Testing a 2-RDM bound against second-order perturbation theory: 6 electrons in 6 orbitals of the molecule BC=C=O with its H5–B–C2–C3 dihedral at 150°

The molecule C₂H₃BO (SMILES BC=C=O, with its heavy atoms numbered from the left), turned about its B–C2 bond so that the dihedral H5–B–C2–C3 is 150° (from 0°). Bond lengths in Å: B–C2 1.52; C2–C3 1.30; C3–O 1.16; C2–H7 1.08. We keep 6 electrons in 6 localized RHF/6-31G orbitals, and freeze the other 22. Filled in the mean field: 1 = σ(B–C2), 2 = σ(C2–H7), 3 = π(C2–C3). Empty: 4 = π*(C2–C3–O), 5 = σ*(C2–H7), 6 = σ*(B–C2).

H = Σ h_pq E_pq + ½ Σ (pq|rs)(E_pq E_rs − δ_qr E_ps), where E_pq = a_p†a_q + b_p†b_q, and a and b annihilate up and down electrons. Our bounds are for this finite model, defined by these rounded integrals, with h_pq = h_qp, (pq|rs) = (qp|rs) = (rs|pq) and all others zero. Repulsion integrals under 10 were replaced by their mean field. All energies are in millihartree.
h11 = −2979, h22 = −2961, h33 = −2488, h44 = −1877, h55 = −2060, h66 = −1877, h12 = −116, h15 = −46, h16 = 379, h23 = 9, h25 = −334, h26 = 42, h34 = −369, h45 = −6, h46 = −4, h56 = 29
(11|11) = 654, (11|22) = 411, (11|33) = 425, (11|44) = 365, (11|55) = 417, (11|66) = 574, (22|22) = 669, (22|33) = 402, (22|44) = 356, (22|55) = 637, (22|66) = 385, (33|33) = 450, (33|44) = 430, (33|55) = 393, (33|66) = 387, (44|44) = 501, (44|55) = 347, (44|66) = 330, (55|55) = 656, (55|66) = 391, (66|66) = 553
(12|12) = 20, (13|13) = 35, (14|14) = 20, (15|15) = 21, (16|16) = 122, (23|23) = 24, (24|24) = 18, (25|25) = 155, (26|26) = 16, (34|34) = 111, (35|35) = 15, (36|36) = 14, (45|45) = 12, (46|46) = 11, (56|56) = 18
(11|12) = 16, (11|16) = −57, (11|25) = 102, (11|26) = −21, (11|34) = 97, (22|12) = 23, (22|15) = 23, (22|16) = −98, (22|34) = 94, (33|16) = −76, (33|25) = 82, (33|34) = 31, (33|56) = 11, (44|16) = −73, (44|25) = 72, (44|34) = −43, (44|56) = 12, (55|12) = 18, (55|15) = 18, (55|16) = −104, (55|25) = −16, (55|34) = 96, (66|12) = 12, (66|16) = −28, (66|25) = 94, (66|26) = −17, (66|34) = 88
(12|15) = 18, (12|26) = −15, (12|34) = 17, (12|56) = −15, (13|14) = 24, (13|23) = 12, (13|24) = 13, (13|36) = −12, (13|46) = −15, (14|23) = 11, (14|24) = 11, (14|36) = −11, (14|46) = −13, (15|26) = −13, (15|34) = 10, (15|56) = −17, (16|25) = −42, (16|34) = −35, (23|24) = 19, (23|35) = 16, (23|45) = 14, (24|35) = 14, (24|45) = 13, (25|34) = 32, (26|34) = −10, (26|56) = 14, (35|45) = 13, (36|46) = 11

To see why a bound on the energy E of the lowest singlet is loose, we weaken the correlation. Let F = Σ ε_p n_p, where ε is the diagonal of the Fock matrix, and replace H by F + λ(H − F). Does the bound get the energy right to second order in λ, and which conditions make it do so? The variational 2-RDM (two-electron reduced density matrix) lower bound, or bootstrap, is a semidefinite program. Its unknowns are the one- and two-body moments (expectation values), and it minimizes ⟨H⟩ under conditions that the true state meets. The moments that it finds, the minimizer, need not be those of any state. They can be taken real, and averaged over spin rotations. We start with the sum rules ⟨N⟩ = 6, ⟨E_pq N⟩ = 6⟨E_pq⟩ and ⟨S²⟩ = 0, and with ⟨O†O⟩ ≥ 0 for every O that removes two electrons (the P condition), adds two (Q) or moves one (G). At each step we try further conditions, shortlist them by their results, and from that list keep the cheapest that gains at least three quarters as much as the best, as λ → 0 when we aim at weak coupling and otherwise at λ = 1.

For orbital 1, say, α1 = a1†a1, β1 = b1†b1, α1′ = 1 − α1, n1 = E11, m1 = 2 − n1, S1 is its spin, and z1, s1 and d1 project on zero, single and double occupation. A configuration lists the number of electrons in each orbital. The upper bound comes from a trial state, here the lowest singlet eigenvector, at −10331.114. Its main configurations, with their weights rounded down, are 222000 96.9%, 220200 1.4%, 202020 0.69%, 022002 0.37%, 211110 0.12%, 121101 0.12%. Numbers are computed in floating point unless they are called proved. Proved bounds are rounded outwards. Unproved energies and gains can be off by 1 in their last digit, as we round them so that they add up. Working uses the printed numbers, an expectation value given without working uses the unrounded moments, and a 0 may be a small number rounded.

The ε_p = h_pp + Σ_i [2(pp|ii) − (pi|pi)], summed over filled i, are −708, −710, −443, 276, 643 and 663. The mean-field determinant has ⟨H⟩ = −10289.
Second-order perturbation theory lowers the energy by λ² times the sum over excitations of a squared matrix element divided by the rise in F. That is 155²/2706 ≈ 8.88 for 22→55, 111²/1438 ≈ 8.57 for 33→44, 122²/2742 ≈ 5.43 for 11→66, 4(13² − (−13)·(−42) + 42²)/2724 ≈ 2.04 for 12→56, 4(11² − (−11)·(−35) + 35²)/2090 ≈ 1.84 for 13→46, 4(14² − 14·32 + 32²)/2072 ≈ 1.49 for 23→45, 20²/1968 ≈ 0.20 for 11→44, 4·10²/2070 ≈ 0.19 for 13→45 and 0.93 for the rest, which add up to 29.57.

At λ = 1, ½ and ¼, the lowest singlet's energy less the determinant's, divided by λ², is −42.114, −34.521 and −31.816. The gaps that P, Q and G leave, divided by λ², are 3.721, 2.772 and 2.438. Their limit as λ → 0 comes from another semidefinite program, for the first- and second-order changes in the moments, and is 2.165. It isn't zero, so P, Q and G get even the second-order energy wrong.

Step 1. We aim at weak coupling, and look at λ = ¼, with the lowest eigenvector there as the trial state. We show a few of the moments, rounded, in units of 10⁻⁵. We mostly pick ones that differ a lot from the trial state's, or that a test below depends on.
moment | meaning | trial state | minimizer
d4 | π*(C2–C3–O) doubly occupied | 46 | 53
m1m2 | holes in σ(B–C2) times holes in σ(C2–H7) | 5 | 38
m1n5 | holes in σ(B–C2) times electrons in σ*(C2–H7) | 7 | 36
m2n6 | holes in σ(C2–H7) times electrons in σ*(B–C2) | 7 | 33
S2·S4 | spin correlation of σ(C2–H7) and π*(C2–C3–O) | 1 | 2
E52² | a pair from σ(C2–H7) to σ*(C2–H7) | −3111 | −3339
E61² | a pair from σ(B–C2) to σ*(B–C2) | −2392 | −2675
Against the trial state, the minimizer changes the terms of H that move no electrons by +0.154. Among the others, it saves most on moving a pair from σ(C2–H7) to σ*(C2–H7) (−0.088), then a pair from σ(B–C2) to σ*(B–C2) (−0.086), then a pair from π(C2–C3) to π*(C2–C3–O) (−0.043).
With K = n4 + n5 + n6 electrons excited, ⟨K(K − 1)⟩/⟨K⟩ would be 1 for double excitations alone. It is 1.00 in the trial state and 1.62 in the minimizer, whose excitations come in larger bunches.

To leading order, a double excitation's probability is the square of its amplitude, the moment that moves two electrons from given filled to given empty spin orbitals. So the sum of those squares, divided by half the number of excited electrons, should be at most 1 to that order. It is 0.999 in the trial state and 1.111 in the minimizer, which gets more amplitude than it pays for in excited electrons.

To find the numbered tests, we scan thousands of simple inequalities at the minimizer, and pick a few that it breaks, favouring short ones with a large estimated gain.

(1) W = 3 S3·S4 − S2·S4 vanishes unless π*(C2–C3–O) has an unpaired electron. If only orbital 3 has one too, W ≥ −9/4, and if only 2 has, W ≥ −¼. If both have, W is ½ in the quartet and −½ ± ½√13 in the doublets. So, rounding down, W ≥ −(19/8) s4.
⟨(19/8) s4 + 3 S3·S4 − S2·S4⟩ = (19/8)(7) + 3(−7) − 2 ≈ −6.4, which is impossible. The trial state gives 6.1.

(2) An odd number of electrons in π(C2–C3) leaves a net spin. With Y = m3 − 1 and T = S3 + 2 S4, Y + 2Tz is odd, so its square is at least 1, and averaging over rotations gives 3Y² + 4T² ≥ 3.
⟨Y²⟩ = ⟨1 − m3 + 2 z3⟩ = 100000 − 113 + 2(50) = 99987
⟨T²⟩ = ⟨¾ s3 + 3 s4 + 4 S3·S4⟩ = ¾(12) + 3(7) + 4(−7) = 2
⟨3Y² + 4T² − 3⟩ = 3(99987) + 4(2) − 300000 = −31, which is impossible. The trial state gives 31. Mixing in 31/62 ≈ 50% of the trial state would repair it, so alone it can close at most that much of the gap.

Erdahl's T1 condition is ⟨O†O + OO†⟩ ≥ 0 for any sum O of products of three annihilators. The three-body terms cancel. T2 is like T1, but for products of a creator followed by two annihilators. T2′ extends T2 by letting each of its two squares add its own single annihilators, on any of the same orbitals, to O. Braces limit O to some orbitals. Three sets in braces give the orbitals for each of O's three factors. Doublet or quartet limits O to that spin. We can ask that a few orbitals have a positive reduced density matrix, with only the electron numbers and spins that the other orbitals can complete. Its higher moments are new unknowns, shared with any other condition on those orbitals.
A condition's cost is its number of Lagrange multipliers: one for an equation or inequality, and r(r + 1)/2 for each spin block with r rows, which makes 2034 for P, Q and G.
Several candidates are chosen in advance, with each factor on all the filled or all the empty orbitals. They include two blocks of T2′ that we already expect, together, to get the second order right. To search for good orbitals for another condition, we estimate the gains of many choices at the λ that we look at, solve with up to three of the most promising, and list the best at that λ. Other candidates may just take the orbitals of a numbered test. In all we solve with 20 conditions, and list 13.
condition | cost | gap/λ² at 1 | at ½ | at ¼ | as λ → 0
(2) alone | 1 | 3.721 | 2.743 | 2.394 | 2.111
(1) for every choice of orbitals | 120 | 3.705 | 2.705 | 2.357 | 2.079
quartet T1 | 210 | 3.320 | 2.407 | 2.149 | 1.949
quartet T2 on {1,2,5,6} | 300 | 2.634 | 1.710 | 1.457 | 1.286
T2 on {1,2,3}†{4,5,6}{4,5,6} | 423 | 3.721 | 2.772 | 2.438 | 2.165
T2′ on {1,2,3}†{4,5,6}{4,5,6} | 825 | 1.771 | 0.829 | 0.541 | 0.352
T2′ on {4,5,6}†{1,2,3}{1,2,3} | 825 | 1.801 | 0.838 | 0.542 | 0.336
density matrix of {2,3,4,5} | 860 | 2.605 | 1.811 | 1.539 | 1.340
T2′ on {2,3,4,5}†{2,3}{4,5} | 956 | 2.721 | 1.945 | 1.669 | 1.462
T2′ on {1,2,5}†{5,6}{1,2,6} | 981 | 2.577 | 1.811 | 1.585 | 1.417
T2′ on {1,2,3}†{4,5,6}{4,5,6} plus T2′ on {4,5,6}†{1,2,3}{1,2,3} | 1650 | 1.268 | 0.457 | 0.198 | 0.000
T2 on {1,2,3}†{1,2,3}{4,5,6} | 1863 | 1.496 | 0.705 | 0.524 | 0.440
T2 on {4,5,6}†{1,2,3}{4,5,6} | 1863 | 1.641 | 0.794 | 0.579 | 0.439
The cheapest that gets the second order right, to these digits, is T2′ on {1,2,3}†{4,5,6}{4,5,6} plus T2′ on {4,5,6}†{1,2,3}{1,2,3}. We keep T2′ on {4,5,6}†{1,2,3}{1,2,3}.

Step 2. We aim at weak coupling, and look at λ = ¼, with the lowest eigenvector there as the trial state. The unit is now 10⁻⁶.
moment | meaning | trial state | minimizer
m1 | holes in σ(B–C2) | 427 | 404
z1 | σ(B–C2) empty | 153 | 164
m3n6 | holes in π(C2–C3) times electrons in σ*(B–C2) | 76 | 401
n4n6 | electrons in π*(C2–C3–O) times electrons in σ*(B–C2) | 66 | 406
E61² | a pair from σ(B–C2) to σ*(B–C2) | −23925 | −24361
⟨K(K − 1)⟩/⟨K⟩ is 1.67, against 1.00 in the trial state.

The ratio of squared amplitudes to excited pairs is now 0.999.

(3) W = 3 S1·S6 + S1·S2 vanishes unless σ(B–C2) has an unpaired electron. If only orbital 6 has one too, W ≥ −9/4, and if only 2 has, W ≥ −¾. If both have, W is 1 in the quartet and −1 ± ½√7 in the doublets. So, rounding down, W ≥ −(19/8) s1.
⟨(19/8) s1 + 3 S1·S6 + S1·S2⟩ = (19/8)(75) + 3(−68) + (−38) ≈ −64, which is impossible. The trial state gives 57.

(4) The spin of σ*(B–C2) can couple to σ(B–C2) only while that holds one electron, and S1·S6 is −¾ in a singlet and ¼ in a triplet. So S1·S6 ≥ −¾ s1.
⟨¾ s1 + S1·S6⟩ = ¾(75) + (−68) = −11.75, which is impossible. The trial state gives 20.6. So alone it can close at most 11.75/32.35 ≈ 36% of the gap.

Three-positivity is ⟨O†O⟩ ≥ 0 for every O with terms of degree one and three, with the three-body moments as new unknowns.
We solve with 16 conditions, and list 9.
condition | cost | gap/λ² at 1 | at ½ | at ¼ | as λ → 0
(4) alone | 1 | 1.801 | 0.831 | 0.529 | 0.312
(3) for every choice of orbitals | 120 | 1.798 | 0.818 | 0.522 | 0.313
T1 on {1,2,3}{1,2,3}{4,5,6} | 423 | 1.077 | 0.364 | 0.211 | 0.121
T1 on {1,2,3}{4,5,6}{4,5,6} | 423 | 1.281 | 0.451 | 0.263 | 0.171
T2′ on {1,2,3}†{4,5,6}{4,5,6} | 825 | 1.268 | 0.457 | 0.198 | 0.000
T1 on {1,2,3,4,5} | 875 | 1.118 | 0.532 | 0.364 | 0.258
three-positivity on {1,2,6} | 1094 | 1.679 | 0.765 | 0.484 | 0.288
quartet T2 on {1,2,3,4,6} | 1275 | 1.294 | 0.591 | 0.392 | 0.268
T2′ on {2,4,5,6}†{4,5}{2,3,4,5} | 1921 | 1.506 | 0.714 | 0.472 | 0.306
The cheapest that gets the second order right, to these digits, is T2′ on {1,2,3}†{4,5,6}{4,5,6}. We keep T2′ on {1,2,3}†{4,5,6}{4,5,6}.

Step 3. We aim at full strength, and look at λ = 1. The unit is now 10⁻⁴.
moment | meaning | trial state | minimizer
z3 | π(C2–C3) empty | 149 | 164
m2n4 | holes in σ(C2–H7) times electrons in π*(C2–C3–O) | 24 | 93
n4n5 | electrons in π*(C2–C3–O) times electrons in σ*(C2–H7) | 20 | 88
E61² | a pair from σ(B–C2) to σ*(B–C2) | −1247 | −1278
E32E54 | electrons from σ(C2–H7) to π(C2–C3) and from π*(C2–C3–O) to σ*(C2–H7) | −156 | −173
Against the trial state, the minimizer changes the terms of H that move no electrons by +2.24. Among the others, it saves most on moving a pair from σ(B–C2) to σ*(B–C2) (−0.38), then two electrons from σ(B–C2) and π(C2–C3) to π*(C2–C3–O) and σ*(B–C2) (−0.35), then a pair from σ(C2–H7) to σ*(C2–H7) (−0.32).
⟨K(K − 1)⟩/⟨K⟩ is 1.56, against 1.03 in the trial state.

(5) This tests the amplitude for moving two electrons from σ(C2–H7) and π*(C2–C3–O) to π(C2–C3) and σ*(C2–H7) with the T2 operators u = b3†a3a4 and v = b2†a3a5, writing (u,v) for ⟨u†v + vu†⟩.
(u,u) = ⟨α3β3′α4 + α3′β3α4′⟩ = ⟨½ m3 − z3 + ⅔ S3·S4⟩ = ½(344) − 164 + ⅔(−17) ≈ −3.3, which is already impossible
(v,v) = ⟨β2′α3α5 + β2α3′α5′⟩ = ⟨½ m3 − ¼ m2m3 + ¼ m2n5 − ¼ m3n5 + ⅓ S2·S3 + ⅓ S2·S5 + ⅓ S3·S5⟩ = ½(344) − ¼(74) + ¼(340) − ¼(73) + ⅓(−2) + ⅓(−6) + ⅓(3) ≈ 219
(u,v) = ⟨−a5†b3†b2a4⟩ = ⟨−⅓ E32E54 − ⅙ E52E34⟩ = −⅓(−173) − ⅙(120) ≈ 38
For O = 8u − v, (O,O) = 64(−3.3) + 219 − 16(38) ≈ −600, which is impossible. The trial state gives 190. So alone it can close at most 600/790 ≈ 76% of the gap.

(6) The spin of π*(C2–C3–O) can couple to π(C2–C3) only while that holds one electron. So S3·S4 ≥ −¾ s3.
⟨¾ s3 + S3·S4⟩ = ¾(17) + (−17) = −4.25, which is impossible. The trial state gives 11.5.

We solve with 12 conditions, and list 7.
condition | cost | gap/λ² at 1 | at ½ | at ¼ | as λ → 0
(5) alone | 1 | 1.185 | 0.434 | 0.191 | 0.000
(6) for every choice of orbitals | 30 | 1.254 | 0.450 | 0.197 | 0.000
T1 on {1,2,3}{1,2,3}{4,5,6} | 423 | 0.773 | 0.236 | 0.101 | 0.000
T1 on {1,2,3}{4,5,6}{4,5,6} | 423 | 0.895 | 0.292 | 0.124 | 0.000
quartet T2 on {1,2,3,4,5} | 1275 | 0.877 | 0.299 | 0.128 | 0.000
T2′ on {1,2,5,6} | 2928 | 0.995 | 0.355 | 0.153 | 0.000
T2′ on {1,2,3,4}†{1,3}{3,4,5,6} | 3034 | 0.916 | 0.327 | 0.142 | 0.000
We keep T1 on {1,2,3}{1,2,3}{4,5,6}.

Step 4. We aim at full strength, and look at λ = 1. The unit is now 10⁻⁵.
moment | meaning | trial state | minimizer
m1m2 | holes in σ(B–C2) times holes in σ(C2–H7) | 135 | 717
m2n5 | holes in σ(C2–H7) times electrons in σ*(C2–H7) | 3093 | 3211
m2n6 | holes in σ(C2–H7) times electrons in σ*(B–C2) | 152 | 686
E52n5 | an electron from σ(C2–H7) to σ*(C2–H7), times electrons in σ*(C2–H7) | −5 | 48
E61E43 | electrons from σ(B–C2) to σ*(B–C2) and from π(C2–C3) to π*(C2–C3–O) | 5916 | 6281
Against the trial state, the minimizer changes the terms of H that move no electrons by +1.65. Among the others, it saves most on moving two electrons from σ(B–C2) and π(C2–C3) to π*(C2–C3–O) and σ*(B–C2) (−0.25), then two electrons from σ(C2–H7) and π(C2–C3) to π*(C2–C3–O) and σ*(C2–H7) (−0.25), then an electron from π(C2–C3) to π*(C2–C3–O) (−0.20).
⟨K(K − 1)⟩/⟨K⟩ is 1.40, against 1.03 in the trial state.

(7) This tests the amplitude for moving an electron from σ(C2–H7) to σ*(C2–H7) with the T1 operators u = a2b2a5, v = a2a5b5 and w = a1b1a5.
(u,u) = ⟨α2β2α5 + α2′β2′α5′⟩ = ⟨½ n5 + z2 − ½ m2n5⟩ = ½(1765) + 754 − ½(3211) = 31
(v,v) = ⟨α2α5β5 + α2′α5′β5′⟩ = ⟨½ m2 + d5 − ½ m2n5⟩ = ½(1763) + 759 − ½(3211) = 35
(w,w) = ⟨α1β1α5 + α1′β1′α5′⟩ = ⟨½ n5 + z1 − ½ m1n5⟩ = ½(1765) + 438 − ½(706) = 967.5
(u,v) = ⟨b5†b2α2′ − b5†b2α5⟩ = ⟨−½ E52n5 + ½ E52m2⟩ = −½(48) + ½(−17) = −32.5
(u,w) = ⟨a2†b2†b1a1⟩ = ⟨½ E21²⟩ = ½(263) = 131.5
(v,w) = ⟨−a2†b5†b1a1⟩ = ⟨−½ E21E51⟩ = −½(−52) = 26
For O = 7u + 5v − w, (O,O) = 49(31) + 25(35) + 967.5 + 70(−32.5) − 14(131.5) − 10(26) = −1014.5, which is impossible. The trial state gives 1626.

We solve with 6 conditions, and list 5.
condition | cost | gap/λ² at 1 | at ½ | at ¼ | as λ → 0
(7) for every choice of orbitals | 120 | 0.763 | 0.236 | 0.101 | 0.000
T1 on {1,2,3}{4,5,6}{4,5,6} | 423 | 0.737 | 0.228 | 0.095 | 0.000
density matrices of {1,2,4,6} and {1,2,5,6} | 1720 | 0.438 | 0.100 | 0.039 | 0.000
all of T1 | 2695 | 0.287 | 0.090 | 0.040 | 0.000
T2 on {3,4,5,6}†{4,5,6}{1,2,3,4} | 5268 | 0.585 | 0.164 | 0.067 | 0.000
We keep all of T1.

At λ = 1 the gap is now 0.287, and the error in the second-order energy has gone from 2.165 to 0.000. Leaving out each addition in turn would lose 0.047, 0.090, 0.000 and 0.486 at λ = 1. For comparison, P, Q and G would leave 0.433 with all of T1 at a cost of 2695, or 0.030 with all of T2′ at a cost of 30201.

For the conditions that we kept, the Lagrange multipliers write H as a constant plus terms with nonnegative expectation values (a sum-of-squares certificate, too long to print). Rounding them and the trial state, checking in exact arithmetic and rounding the result outwards proves −10331.402 ≤ E ≤ −10331.113.
Evaluating the certificate in the trial state shows where the remaining gap is, rounded so as to add up: 0.005 in P, 0.011 in Q, 0.134 in G, 0.010 in T2′ on {4,5,6}†{1,2,3}{1,2,3}, 0.010 in T2′ on {1,2,3}†{4,5,6}{4,5,6} and 0.117 in all of T1. The other condition has under 0.001.